Half molecule, half atom: a lower bound for (K⁺, K⁺, p̄)

With rounded mass ratios and Coulomb forces alone, (K⁺, K⁺, p̄) has masses 1, 1 and 15/8 and charges 1, 1 and −1. In the 3D continuum (ħ = 1),
H = p₁²/2 + p₂²/2 + 4p₃²/15 + 1/r₁₂ − 1/r₁₃ − 1/r₂₃.
E is the bottom of the spectrum at zero total momentum, with no exchange symmetry imposed.

Final and intermediate bounds are rounded outwards (lower ones down, upper ones up), with their coefficients and those of P rounded in the safe direction. Gaps come from the printed bounds.

1. The split. H is the sum of a molecule with 1 and 2 fixed and an atom with 3 fixed, so E is at least the sum of their lowest energies:
H′ = 4p₃²/15 + 0.34(1.05/r₁₂ − 1/r₁₃ − 1/r₂₃),
H″ = p₁²/2 + p₂²/2 + 0.643/r₁₂ − 0.66/r₁₃ − 0.66/r₂₃.
By scaling, H′ is at least (15/8)·0.34² times the least value of ε + 1.05/R, where ε is the lowest level of h = −∇²/2 − 1/r₁ − 1/r₂ with centres R apart.

2. The molecule at a few distances. Put ξ = (r₁ + r₂)/R, η = (r₂ − r₁)/R, x = η² and ψ = (ξ + c)^σ·e^(−pξ)P(x), with σ = 2R/(2p) − 1. Then hψ/ψ + 2p²/R² = (GP/P − f)/(2r₁r₂), where y = 1/(ξ + c),
f = σ[2pc + σ + 1 − 2(p(c² − 1) + cσ)y + (σ − 1)(c² − 1)y²] and GP = (1 − x)(p²P − 2P′ − 4xP″) + 4xP′.
By Barta's inequality, P > 0 and GP ≥ P·max f prove that h is at least −2p²/R². P comes from the power series, and a polynomial is nonnegative on [0, 1] if its coefficients' running sums are.
R = 1.3, p = 1.07: σ = 2.6/2.14 − 1 ≈ 0.21495, and c = 0.9 gives f ≤ 0.676 + 0.005y + 0.033y² ≤ 0.688 for 0 < y ≤ 1/1.9. P = 1 + 0.22x has GP − 0.688P = 0.0169 + 0.275618x − 0.251878x² ≥ 0. So R²ε ≥ −2.2898.
R = 2.5, p = 1.77: σ = 5/3.54 − 1 ≈ 0.41243, and c = 0.9 gives f ≤ 1.897 − 0.028y + 0.047y² ≤ 1.897 for 0 < y ≤ 1/1.9. P = 1 + 0.617x + 0.111x² has GP − 1.897P = 0.0019 − 0.0003497x + 0.4241856x² − 0.3477519x³ ≥ 0. So R²ε ≥ −6.2658.
R = 4.8, p = 2.93: σ = 9.6/5.86 − 1 ≈ 0.63823, and c = 0.9 gives f ≤ 4.412 − 0.022y + 0.044y² ≤ 4.413 for 0 < y ≤ 1/1.9. P = 1 + 2.08x + 1.04x² + 0.24x³ has GP − 4.413P = 0.0119 + 0.092652x + 0.082184x² + 2.15296x³ − 2.060376x⁴ ≥ 0. So R²ε ≥ −17.1698.
R = 8.9, p = 4.94: σ = 17.8/9.88 − 1 ≈ 0.80162, and c = 0.92 gives f ≤ 8.731 + 0.035y + 0.025y² ≤ 8.757 for 0 < y ≤ 1/1.92. P = 1 + 7.823x + 12.07x² + 7.981x³ + 2.956x⁴ + 0.714x⁵ has GP − 8.757P = 0.0006 + 0.0977518x − 0.0849008x² − 0.0099374x³ + 0.058218x⁴ + 17.5746308x⁵ − 17.4241704x⁶ ≥ 0. So R²ε ≥ −48.8072.

3. Between them. R²ε is concave, since in units of R the operator R²h is linear in R. So it lies above its chords, and for U = ε + 1.05/R:
R ≤ 0.75: the united atom gives R²ε ≥ −2R², and U ≥ −0.6.
0.75 to 1.3: R²ε ≥ 0.463 − 2.118R, so U ≥ 0.463/R² − 1.068/R ≥ −0.616, with the minimum at R ≈ 0.867.
1.3 to 2.5: R²ε ≥ 2.018 − 3.314R, so U ≥ 2.018/R² − 2.264/R ≥ −0.635, with the minimum at R ≈ 1.78.
2.5 to 4.8: R²ε ≥ 5.586 − 4.741R, so U ≥ 5.586/R² − 3.691/R ≥ −0.610, with the minimum at R ≈ 3.03.
4.8 to 8.9: R²ε ≥ 19.871 − 7.717R, so U ≥ 19.871/R² − 6.667/R ≥ −0.560, with the minimum at R ≈ 5.96.
R ≥ 8.9: ε rises with R (Lieb and Simon), so U ≥ −48.8072/8.9² ≥ −0.617.
So H′ ≥ −(15/8)·0.34²·0.635 ≥ −0.1377.

4. The atom. Without 0.643/r₁₂ the ground state is exp(−0.66r₁₃ − 0.66r₂₃), at −0.2178 − 0.2178 = −0.4356, and the next level is 0.16335 higher. The bare ground state has ⟨r₁₂⟩ = 35/(16·0.66) = 875/264, so by Cauchy–Schwarz 0.643/r₁₂ is at least 0.643/(875/264) times its projector. That lifts this one state and leaves the next level where it is.
H″ ≥ −0.4356 + min(0.643/(875/264), 0.16335) ≥ −0.2723. Together, E ≥ −0.1377 − 0.2723 = −0.41.

5. Bazley's bound on the whole of H. With p₃² dropped, the bare state exp(−r₁₃ − r₂₃) has ⟨r₁₂⟩ = 35/16, and the same projection gives E ≥ −1 + min(1/(35/16), 3/8) = −0.625.

6. A trial state. Any state's mean energy bounds E from above. Put r₁₂ = x + y, r₁₃ = x + z, r₂₃ = y + z, with volume r₁₂r₁₃r₂₃ dx dy dz. For the weight exp(−αx − βy − γz), let Π = αβγ. In units of 1/Π³, the overlap (the integral of 1) is 2(α + β + γ)(αβ + αγ + βγ) − 4Π, and the integral of 1/r₁₂ is 2α²β² + (α + β + γ)Π. By parts, ψ = e^(−F) has ⟨p²⟩ = ⟨∇²F⟩/2. Between two exponentials with exponents a, b and a′, b′ at a particle, its p² gives (a + b)(a′ + b′) − (ab′ + a′b)(1 − cos θ), with θ the angle there, and the integral of 1 − cos θ₁ is 4α²(β + γ). Take ψ = φ + χ, with φ = exp(r₁₂ − 13r₁₃ − 5r₂₃) and χ = exp(r₁₂ − 5r₁₃ − 13r₂₃).
φ² has (α, β, γ) = (24, 8, 36), Π = 6912 and overlap 2·68·1344 − 4·6912 = 155136. 1/r₁₂ gives 2·192² + 470016 = 543744, 1/r₁₃ gives 2·864² + 470016 = 1963008 and 1/r₂₃ gives 2·288² + 470016 = 635904.
Then p₁² gives −543744 + 13·1963008 = 24975360, p₂² gives −543744 + 5·635904 = 2635776 and p₃² gives 13·1963008 + 5·635904 = 28698624. The kinetic energy is (1/2)·24975360 + (1/2)·2635776 + (4/15)·28698624 = 21458534.4 and the net attraction is −543744 + 1963008 + 635904 = 2055168.
φχ has (α, β, γ) = (16, 16, 36), Π = 9216 and overlap 2·68·1408 − 4·9216 = 154624. 1/r₁₂ gives 2·256² + 626688 = 757760, 1/r₁₃ gives 2·576² + 626688 = 1290240 and 1/r₂₃ gives 2·576² + 626688 = 1290240. The three 1 − cos θ give 53248, 53248 and 165888.
Then p₁² gives 48·154624 + 18·53248 = 8380416, p₂² gives 48·154624 + 18·53248 = 8380416 and p₃² gives 324·154624 − 194·165888 = 17915904. The kinetic energy is (1/2)·8380416 + (1/2)·8380416 + (4/15)·17915904 = 13157990.4 and the net attraction is −757760 + 1290240 + 1290240 = 1822720.
χ² mirrors φ², so φχ counts with the relative weight (3/4)³ = 27/64. The sums are about 220368 for the norm, 27009600 for the kinetic energy and 2824130 for the attraction.
Multiplying the exponents by λ gives ⟨H⟩ ≤ 122.57λ² − 12.815λ. At λ ≈ 0.05228, E ≤ −12.815²/(4·122.57) ≤ −0.3349.

Result: −0.41 ≤ E ≤ −0.3349. Relative to the trial state's total binding, 0.3349, the gaps are 22.4% (molecule plus atom) and 86.6% (Bazley). A large basis gives −0.3408 (uncertified), 0.0692 above the lower bound and 0.0059 below the upper.